Certified correlations of a spin-(½, 1, ½, ½) Heisenberg branched chain with four sites and one pendant spin per cell

Each cell n ∈ ℤ has spins aₙ, bₙ, cₙ and dₙ of lengths ½, 1, ½ and ½ (ħ = 1), and

H = Σₙ [aₙ·bₙ + aₙ·aₙ₊₁ + bₙ·cₙ + 1.5 cₙ·dₙ].

Bound the mean of O = bₙ·cₙ, averaged over n, in every ground state, and then other correlations.

Bounds, including those on probabilities, are rounded outwards (lower ones down, upper ones up). Widths and probabilities come from the printed bounds.

The spectrum of O runs from −1 to 0.5. A matrix-product state of bond dimension χ = 48 has energy at most U = −2.5779 per cell. A ground state of H is a trial state for H + tΣₙO, so if that operator's energy is at least L(t), then t⟨O⟩ ≥ L(t) − U.

For t = 1, that operator is the sum of the translates of

K = a₁·b₁ + a₁·a₂ + 2 b₁·c₁ + 1.5 c₁·d₁.

The sectors of K begin at −3.130 for total spin 0, −3.489 for 1, −1.738 for 2 and 2.125 for 3. So ⟨O⟩ ≥ (−3.489 + 2.5779)/1 ≥ −0.912.

For t = −0.5, take

K = a₁·b₁ + a₁·a₂ + 0.5 b₁·c₁ + 1.5 c₁·d₁.

The sectors of K begin at −1.965 for total spin 0, −2.456 for 1, −0.739 for 2 and 1.375 for 3. So ⟨O⟩ ≤ (−2.456 + 2.5779)/(−0.5) ≤ −0.243.

Averaged over translations, any state's density matrix on the consecutive sites d₁, a₂, b₂, c₂, d₂, a₃, b₃, c₃, d₃, a₄ (written d₁…a₄) has equal marginals on its first and last six spins. Minimizing the energy over all such matrices, at round values of t picked with hindsight from the optimization below, gives:

t | L(t) | ⟨O⟩
−0.5 | −2.370 | ≤ −0.415
−0.2 | −2.4912 | ≤ −0.433
−0.1 | −2.5441 | ≤ −0.338
0.2 | −2.7335 | ≥ −0.778
0.5 | −2.958 | ≥ −0.761
1 | −3.376 | ≥ −0.799

With t optimized for each side, and shown rounded, the interval closes as follows. Each row rests on separate certificates, which are not printed. Widths are fractions of the operator's spectral range.

best cluster tried of each length, by L(0) | L(0) | best t (lower, upper) | ⟨O⟩ | width | time
a₁…a₂ | −2.703 | 1.25, −0.615 | −0.908 to −0.253 | 44% | 0.3 s
d₁…a₃ | −2.703 | 1.27, −0.615 | −0.908 to −0.253 | 44% | 0.1 s
a₁…c₂ | −2.696 | 1.16, −0.6036 | −0.896 to −0.255 | 43% | 0.3 s
a₁…d₂ | −2.696 | 1.16, −0.6037 | −0.896 to −0.255 | 43% | 0.4 s
a₁…a₃ | −2.614 | 0.478, −0.348 | −0.783 to −0.423 | 24% | 1 s
d₁…a₄ | −2.603 | 0.37, −0.286 | −0.755 to −0.445 | 21% | 3 s

Without any U, d₁…a₄ allows −1 to 0.5; with U = −1.62499 (χ = 1), −1 to 0.417; with U = −2.487 (χ = 2), −0.888 to −0.240; with U = −2.55 (χ = 4), −0.812 to −0.365; with U = −2.5714 (χ = 8), −0.771 to −0.424.

The same method bounds other means. The last two columns, from the density matrix that gives L(0) and from the trial state, are uncertified.

operator | spectral range | proved on d₁…a₄ | width | at L(0) | trial state
aₙ·bₙ | 1.5 | −0.955 to −0.754 | 13% | −0.872 | −0.885
aₙ·aₙ₊₁ | 1 | −0.347 to −0.159 | 19% | −0.259 | −0.220
bₙ·cₙ | 1.5 | −0.755 to −0.445 | 21% | −0.610 | −0.620
cₙ·dₙ | 1 | −0.658 to −0.471 | 19% | −0.575 | −0.569
dₙ·aₙ₊₁ | 1 | 0.064 to 0.195 | 13% | 0.143 | 0.121
aₙ·cₙ | 1 | 0.124 to 0.221 | 9.7% | 0.180 | 0.183
bₙ·dₙ | 1.5 | 0.341 to 0.475 | 8.9% | 0.423 | 0.425
cₙ·aₙ₊₁ | 1 | −0.190 to −0.034 | 16% | −0.112 | −0.093
dₙ·bₙ₊₁ | 1.5 | −0.560 to −0.187 | 25% | −0.410 | −0.327

These averages over n have consequences. The spins aₙ and bₙ are entangled for at least some n, as −0.754 < −0.5, the limit for separable states. The spins bₙ and cₙ add up to ½ with mean probability 63.0 to 83.7%. The spins cₙ and dₙ are entangled for at least some n, as −0.471 < −0.25, and form a singlet with mean probability 72.1 to 90.8%.